³³P in the s1/2–d3/2 shell model with a Gaussian force, spin 1/2

³³P is modelled as one proton and four neutrons outside an inert ²⁸Si core, in the finite basis of the orbits 1s1/2 and 0d3/2 at ε = 0 and 1.3 MeV. They interact only through the force v exp(−r₁₂²/(0.8 b)²), for oscillator orbitals of length b, with v = −40, −40, 8 and 8 MeV in triplet-even, singlet-even, triplet-odd and singlet-odd states. Bound E, the lowest of the 6 levels with spin I = 1/2.

Bounds are rounded outwards (lower ones down, upper ones up). Gaps come from the printed numbers.

Diagonal elements of the interaction V, in MeV:
s1/2–s1/2, J = 0, 1: −2.06, −2.06
s1/2–d3/2, J = 1, 2: −1.74, −0.97 (T = 0) and 0.17, −0.59 (T = 1)
d3/2–d3/2, J = 0…3: −1.38, −1.04, −0.32, −1.54
Between J = 0 pairs in s1/2, d3/2, V ≈ [−2.06, −0.62; −0.62, −1.38].

Average over all determinants of protons (s1/2)¹, neutrons (s1/2)² (d3/2)². Pair counts times means of the unrounded V, isospin 0 then 1, are 1.5·(−2.058) + 1.5·(−2.058) for s1/2–s1/2, 1·(−1.259) + 5·(−0.305) for s1/2–d3/2 and 1·(−0.496) for d3/2–d3/2. With Σε = 2.6, this centroid, taken without regard to spin, is −6.85.

H is the sum over 10 pairs of V + (ε₁ + ε₂)/4, whose lowest eigenvalues, with their (J, T), are at least −2.302 (0, 1), −2.133 (1, 0), −1.737 (1, 0) and −0.892 (3, 0). So E ≥ 10·(−2.302) ≥ −23.02. By Sasaki's bound one pair state holds at most (5 − 1)/2 = 2 pairs, so filling the multiplets gives E ≥ 6·(−2.302) + 4·(−2.133) ≥ −22.35.

Minimizing ⟨H⟩ over two-body density matrices that obey necessary conditions gives a lower bound. Coupled to good angular momentum, the matrix has 15 entries, with ⟨I²⟩ = 3/4 and ⟨T²⟩ ≥ 15/4. D, Q and G require ⟨O†O⟩ ≥ 0 for O = aa, a†a† and a†a, and T1 and T2 require ⟨O†O + OO†⟩ ≥ 0 for a†a†a† and a†a†a, in blocks labelled by the rank and isospin of O. Where a row's optimum clearly violates a block not yet imposed, one is named. The last row gives up isospin averaging, to fix exactly Z = 1 valence proton.
conditions | blocks, largest size | E ≥ | gap | violated eigenvalue | time
D | 6, 3 | −20.3017 | 1146% | G(1, 0): −2.4 | 8 ms
DQ | 12, 3 | −16.1838 | 765% | G(1, 0): −0.85 | 10 ms
DG | 14, 4 | −10.3426 | 224% | Q(2, 0): −0.0050 | 20 ms
DQG | 20, 4 | −10.3339 | 223% | T2(3/2, 1/2): −0.15 | 20 ms
+T1 | 27, 5 | −9.8175 | 175% | T2(1/2, 1/2): −0.034 | 20 ms
+T2 | 36, 17 | −9.7065 | 165% | – | 50 ms
+sharp Z | 40, 33 | −7.9307 | 0.13% | – | 0.1 s
From above, diagonalization (21 states, 10 ms) gives −7.9293. So −7.9307 ≤ E ≤ −7.9293 MeV, with the lower bound from the +sharp Z row, whose own certificate isn't printed. Gaps to that upper bound are shares of 1.0793 MeV, the trial state's gain below the centroid.

In the trial state, the DQG certificate's squares make up its gap of 2.4046 MeV (G 80%, Q 17%, D 3%). Of its 8 G blocks, these matter most. Listed, from unrounded values, are the lowest eigenvalue at the DQ optimum, the MeV lost if the block is dropped, its squares' value in the trial state, and the main transitions in its leading square.
block | eigenvalue | loss | value | transitions
(1, 0) | −0.85 | 2.9 | 1.40 | 50% s1/2→s1/2, 34% d3/2→s1/2, 15% d3/2→d3/2
(2, 0) | −0.38 | 0.24 | 0.10 | 88% d3/2→s1/2, 11% s1/2→d3/2
(0, 1) | 0.16 | 0.052 | 0.41 | 88% s1/2→s1/2, 12% d3/2→d3/2

The orbits' occupations (uncertified), and the number of pairs in the fullest J = 0 isotriplet:
optimum | s1/2 | d3/2 | pairs
DQ | 3.00 | 2.00 | 4.99
DQG | 3.09 | 1.91 | 2.40
+T1 | 3.08 | 1.92 | 2.31
+T2 | 3.12 | 1.88 | 2.26
diagonalization | 2.95 | 2.05 | 1.50

The lowest level of each of these spins, with the same H, has these two lower bounds and upper bound:
I | DQG | +T2, proton number fixed exactly | E ≤
1/2 | −10.34 | −7.94 | −7.92
3/2 | −9.83 | −7.50 | −6.88
5/2 | −8.58 | −6.73 | −6.71
7/2 | −6.45 | −3.75 | −3.74
Above the I = 1/2 level, I = 3/2 lies at 0.42 to 1.06, I = 5/2 lies at 1.19 to 1.23 and I = 7/2 lies at 4.17 to 4.20 MeV.